Bounds on the charge dispersion of a superconducting island with Josephson energy −15 cos φ + 0.8 cos 2φ

A superconducting island has H = 4(n − g)² + V in units of its charging energy e²/2C, with V = −15 cos φ + 0.8 cos 2φ. The phase φ has period 2π, and n = −i d/dφ counts Cooper pairs, with no cut-off. The offset charge is g. V has a local minimum of −14.2 at φ = 0; a local maximum of 15.8 at φ = π. Bound the charge dispersion, Δ, which is the ground energy at g = ½ minus that at g = 0.

Bounds, including derived ones, are rounded outwards (lower ones down, upper ones up). Percentages and the relative width of Δ's interval come from the printed numbers.

Gauging g away makes ψ periodic at g = 0 and antiperiodic at g = ½. Let E₀ be the lowest periodic level, and E₊ and E₋ the lowest even and odd antiperiodic ones, so that Δ = min(E₊, E₋) − E₀. In z = cos φ, V = 1.6z² − 15z − 0.8. Each of these states has the sign of a known function G, so μₜ = ∫zᵗ Gψ dφ are moments of a positive measure (Handy and Bessis). Write (H − E)Gh = GR, with primes for d/dz. Then ∫GRψ = 0 for h = zᵗ is their recursion, and their Hankel minors are nonnegative.
For E₀, with G = 1 and μ₀ = 1:
  R = (4z² − 4)h″ + 4zh′ + (1.6z² − 15z − 0.8 − E)h
  1.6μₜ₊₂ − 15μₜ₊₁ + [0.8(5t² − 1) − E]μₜ − 4t(t − 1)μₜ₋₂ = 0
  μ₂ = 0.5 + 0.625E + 9.375μ₁
  μ₃ = (300 + 375E + 5497μ₁ + 40Eμ₁)/64
  μ₄ = (22628 + 25245E + 200E² + 366675μ₁ + 6000Eμ₁)/512
  μ₂ − μ₁² = 0.5 + 0.625E + 9.375μ₁ − μ₁² ≥ 0
For E₊, with G = cos(φ/2) and μ₀ = 1:
  R = (4z² − 4)h″ + (8z − 4)h′ + (1.6z² − 15z + 0.2 − E)h
  1.6μₜ₊₂ − 15μₜ₊₁ + [0.2(20t² + 20t + 1) − E]μₜ − 4tμₜ₋₁ − 4t(t − 1)μₜ₋₂ = 0
  μ₂ = −0.125 + 0.625E + 9.375μ₁
  μ₃ = (85 + 375E + 5297μ₁ + 40Eμ₁)/64
  μ₄ = (9903 + 23245E + 200E² + 327235μ₁ + 6000Eμ₁)/512
  μ₂ − μ₁² = −0.125 + 0.625E + 9.375μ₁ − μ₁² ≥ 0
For E₋, with G = sin(φ/2) and μ₀ = 1:
  R = (4z² − 4)h″ + (8z + 4)h′ + (1.6z² − 15z + 0.2 − E)h
  1.6μₜ₊₂ − 15μₜ₊₁ + [0.2(20t² + 20t + 1) − E]μₜ + 4tμₜ₋₁ − 4t(t − 1)μₜ₋₂ = 0
  μ₂ = −0.125 + 0.625E + 9.375μ₁
  μ₃ = (−235 + 375E + 5297μ₁ + 40Eμ₁)/64
  μ₄ = (−14097 + 23245E + 200E² + 322115μ₁ + 6000Eμ₁)/512
  μ₂ − μ₁² = −0.125 + 0.625E + 9.375μ₁ − μ₁² ≥ 0

An h with R > 0 contradicts this, and so excludes E. For G = 1 and E = −9.441,
  h = z⁴ + 8z³ + 28.6z² + 46.6z + 26.55
  h′ = 4z³ + 24z² + 57.2z + 46.6
  h″ = 12z² + 48z + 57.2
  R = 1.6z⁶ − 2.2z⁵ − 1.599z⁴ + 2.688z³ + 0.2126z² − 1.1794z + 0.61855
R is positive for −1 < z < 1. As h > 0 too, the local energy E + R/h exceeds E, and E₀ > −9.441 (Barta).
For G = 1 and E = −9.434,
  h = −z⁴ − 8z³ − 28.5z² − 46.5z − 26.38
  h′ = −4z³ − 24z² − 57z − 46.5
  h″ = −12z² − 48z − 57
  R = −1.6z⁶ + 2.2z⁵ + 1.766z⁴ − 3.972z³ + 1.223z² + 0.219z + 0.23508
R is positive for −1 < z < 1. Here h < 0, so the local energy E + R/h is below E, and E₀ < −9.434.
For G = cos(φ/2) and E = −9.439,
  h = −z⁶ + 1000z⁴ + 13000z³ + 64700z² + 143500z + 113300
  h′ = −6z⁵ + 4000z³ + 39000z² + 129400z + 143500
  h″ = −30z⁴ + 12000z² + 78000z + 129400
  R = −1.6z⁸ + 15z⁷ + 1422.361z⁶ + 5824z⁵ − 1721z⁴ − 7593z³ + 1223.3z² + 2096.5z + 498.7
R is positive for −1 < z < 1, with minimum 150 at z ≈ −0.275. Also h > 0, so E₊ > −9.439.
For G = cos(φ/2) and E = −9.431,
  h = −z⁴ − 20z³ − 95z² − 212z − 166.7
  h′ = −4z³ − 60z² − 190z − 212
  h″ = −12z² − 120z − 190
  R = −1.6z⁶ − 17z⁵ + 58.369z⁴ − 50.82z³ + 6.335z² + 2.728z + 2.5123
R is positive for −1 < z < 1, with minimum 0.45 at z ≈ 0.923. Here h < 0, so the local energy E + R/h is below E, and E₊ < −9.431.
Together these prove only E₊ − E₀ < 0.01. The table has the best bounds found as more moments are used, each with an exactly checked h. Diagonalization guides the search for E.

moments up to | E₀ | E₊ | E₋ | Δ | seconds
z⁴ | [−10.1, −8.4] | [−9.64, −9.02] | [−2.0, 1.3] | ≤ 1.08 | 0.09
z⁶ | [−9.43759, −9.43683] | [−9.4358, −9.4344] | [−0.2324, −0.2308] | [0.00103, 0.00319] | 0.1
z⁸ | [−9.437259, −9.437227] | [−9.4350267, −9.4350235] | [−0.231812, −0.231760] | [0.0022003, 0.0022355] | 0.1
z¹⁰ | [−9.43724271, −9.43724264] | [−9.43502485, −9.43502483] | [−0.23178842, −0.23178830] | [0.00221779, 0.00221788] | 0.2

The last interval for Δ has a width of 4.1×10⁻⁵ times its midpoint. At g = ½ the ground state is even about φ = 0 in this gauge, and the first excitation energy lies in [9.20323641, 9.20323655].

The same method gives Δ as the capacitance is scaled, with V and the unit of energy kept. The factor 3 was not tried, as diagonalization gives too small a Δ there. The semiclassical estimate is 2ω exp(−S)/√(eπ), where ω is a well's harmonic quantum and S the action under the barrier at ω/2 above the minimum.

factor | Δ | ω | S | estimate | against the nearer bound
0.5 | [0.0569387, 0.0569427] | 13.74 | 5.062 | 0.0596 | 4.7% above
1 | [0.00221779, 0.00221788] | 9.716 | 7.983 | 0.00227 | 2.3% above
2 | [0.0000237685, 0.0000237697] | 6.870 | 12.184 | 2.40×10⁻⁵ | within 1%